Thermal correlation of the spin-½ XXZ model on the Cairo pentagonal lattice at T = 16

The infinite Cairo pentagonal lattice has sites A to F in each cell (x,y). The bonds are A–B, A–C, A–E(0,−1), B–C(1,0), B–D, B–F(0,−1), C–E, D–E, D–F, E–F(−1,0) and their translates, where a bare letter means cell 0. Each site has Pauli matrices X, Y, Z, and H is the sum of XᵢXⱼ + YᵢYⱼ − 2 ZᵢZⱼ over bonds. Bound ⟨Z₁Z₂⟩, where spin 1 is on A and spin 2 is on B, in any equilibrium state at temperature T = 16 that has all of H's symmetries.

Bounds are rounded outwards (lower ones down, upper ones up), unless marked "about". Gaps come from the printed numbers.

In equilibrium no local operator a can lower the free energy, which gives the energy–entropy balance ⟨a†[H,a]⟩/T ≥ ⟨a†a⟩ ln(⟨a†a⟩/⟨aa†⟩). The right side is convex, and so at least its tangent (1 + t)⟨a†a⟩ − c⟨aa†⟩ whenever c ≥ eᵗ.

Number the nearby sites 3 = C, 4 = E(0,−1), 5 = C(1,0), 6 = D, 7 = F(0,−1). Then [H, X₁] = −2iZ₁Y₂ − 4iY₁Z₂ − 2iZ₁Y₃ − 4iY₁Z₃ − 2iZ₁Y₄ − 4iY₁Z₄ and [H, Z₁] = −2iY₁X₂ + 2iX₁Y₂ − 2iY₁X₃ + 2iX₁Y₃ − 2iY₁X₄ + 2iX₁Y₄, and so on. Symmetry, with complex conjugation, reduces the averages needed below to m₁ = ⟨Z₁Z₂⟩, m₂ = ⟨X₁X₂⟩, m₃ = ⟨Z₁Z₅⟩, m₄ = ⟨Z₁Z₆⟩, m₅ = ⟨X₁X₃⟩, m₆ = ⟨Z₁Z₃⟩, m₇ = ⟨Z₂Z₃⟩, m₈ = ⟨Z₂Z₄⟩, m₉ = ⟨X₁X₅⟩, m₁₀ = ⟨X₁X₆⟩, m₁₁ = ⟨X₂X₃⟩ and m₁₂ = ⟨X₂X₄⟩. Each inequality is scaled to whole numbers.

For a lower bound:
a = X₁X₂ − Y₁Y₂ has ⟨a†a⟩ = 2 + 2m₁, ⟨aa†⟩ = 2 + 2m₁ and ⟨a†[H,a]⟩ = 32m₁ − 16m₂ + 8m₃ + 16m₄ − 4m₅ + 8m₆ + 8m₇ + 8m₈, and with t = 0, c = 1 gives 8m₁ − 4m₂ + 2m₃ + 4m₄ − m₅ + 2m₆ + 2m₇ + 2m₈ ≥ 0.
a = X₂ − X₁ − iY₁Z₂ has ⟨a†a⟩ = 3 − 2m₁ − 4m₂, ⟨aa†⟩ = 3 + 2m₁ and ⟨a†[H,a]⟩ = −4 + 28m₁ − 16m₂ − 4m₅ + 8m₆ − 8m₇ − 8m₈ + 4m₉ + 8m₁₀, and with t = 1/8, c = 17/15 gives −27 + 752m₁ + 420m₂ − 30m₅ + 60m₆ − 60m₇ − 60m₈ + 30m₉ + 60m₁₀ ≥ 0.
a = X₂ − X₁ + iZ₁Y₂ has ⟨a†a⟩ = 3 − 2m₁ − 4m₂, ⟨aa†⟩ = 3 + 2m₁ and ⟨a†[H,a]⟩ = −4 + 36m₁ − 12m₂ − 8m₃ − 16m₄ − 6m₅ + 4m₆ + 4m₁₁ + 4m₁₂, and with t = 1/8, c = 17/15 gives −27 + 812m₁ + 450m₂ − 60m₃ − 120m₄ − 45m₅ + 30m₆ + 30m₁₁ + 30m₁₂ ≥ 0.
a = X₂ + X₁ + iY₁Z₂ + iZ₁Y₂ has ⟨a†a⟩ = 4 − 4m₁ + 8m₂, ⟨aa†⟩ = 4 + 4m₁ and ⟨a†[H,a]⟩ = −24 + 56m₁ − 80m₂ − 8m₃ − 16m₄ − 8m₅ + 8m₆ − 8m₇ − 8m₈ − 8m₉ − 16m₁₀ − 8m₁₁ − 8m₁₂, and with t = −1/8, c = 23/26 gives −38 + 274m₁ − 312m₂ − 13m₃ − 26m₄ − 13m₅ + 13m₆ − 13m₇ − 13m₈ − 13m₉ − 26m₁₀ − 13m₁₁ − 13m₁₂ ≥ 0.
The positive operator (1 + X₁X₃)(1 + Y₁Y₃) gives 1 + 2m₅ − m₆ ≥ 0.
Added with weights 170, 4, 4, 9, 284, these make −274 + 10082m₁ − 8m₂ − 17m₃ − 34m₄ − 19m₅ + 533m₆ − 17m₇ − 17m₈ + 3m₉ + 6m₁₀ + 3m₁₁ + 3m₁₂ ≥ 0. As no m exceeds 1 in size, m₁ ≥ −193/5041, about −0.038.

For an upper bound:
a = X₁X₂ + Y₁Y₂ has ⟨a†a⟩ = 2 − 2m₁, ⟨aa†⟩ = 2 − 2m₁ and ⟨a†[H,a]⟩ = 32m₁ − 16m₂ − 8m₃ − 16m₄ − 4m₅ + 8m₆ − 8m₇ − 8m₈, and with t = 0, c = 1 gives 8m₁ − 4m₂ − 2m₃ − 4m₄ − m₅ + 2m₆ − 2m₇ − 2m₈ ≥ 0.
a = X₂ − X₁ + iY₁Z₂ − iZ₁Y₂ has ⟨a†a⟩ = 4 + 4m₁, ⟨aa†⟩ = 4 − 4m₁ − 8m₂ and ⟨a†[H,a]⟩ = 8 + 40m₁ − 32m₂ + 8m₃ + 16m₄ − 8m₅ + 8m₆ + 8m₇ + 8m₈, and with t = 1/2, c = 5/3 gives 7 − 61m₁ − 92m₂ + 3m₃ + 6m₄ − 3m₅ + 3m₆ + 3m₇ + 3m₈ ≥ 0.
a = X₂ + X₁ − iY₁Z₂ − iZ₁Y₂ has ⟨a†a⟩ = 4 + 4m₁, ⟨aa†⟩ = 4 − 4m₁ + 8m₂ and ⟨a†[H,a]⟩ = 24 + 56m₁ − 32m₂ + 8m₃ + 16m₄ − 8m₅ + 8m₆ + 8m₇ + 8m₈, and with t = 1, c = 11/4 gives 9 − 31m₁ + 40m₂ + m₃ + 2m₄ − m₅ + m₆ + m₇ + m₈ ≥ 0.
The positive operator (1 + X₁X₃)(1 + Y₁Y₃) gives 1 + 2m₅ − m₆ ≥ 0.
Added with weights 14, 5, 13, 21, these make 173 − 596m₁ + 4m₂ + 35m₆ ≥ 0. As no m exceeds 1 in size, m₁ ≤ 53/149, about 0.356.

Imposing this for every a on k connected sites, at 12 equally spaced t up to ±0.6875, with stationarity and positive density matrices on k + 1 sites, is a semidefinite program. Gaps are relative to a 14-site cluster's uncertified 0.12.
k | shapes of k sites | unknown averages | m₁ ≥ | m₁ ≤ | gap | time
1 | 2 | 4 | −0.336 | 1.000 | 1113% | 0.2 s
2 | 2 | 12 | 0.042 | 0.259 | 181% | 0.2 s
3 | 4 | 125 | 0.078 | 0.186 | 90% | 5 s

At k = 3, the range is [−0.942, 1.000] without the balance inequalities, [0.077, 0.353] with only the negative t, [0.070, 0.188] with only the positive t, and [0.075, 0.191] with four t up to ±0.5625. Leaving out stationarity changes neither end by as much as 0.001. At other temperatures, with the t spaced to suit, it is [0.028, 0.035] at T = 64, [0.050, 0.076] at T = 32, [0.088, 0.486] at T = 8 and [0.042, 0.862] at T = 4.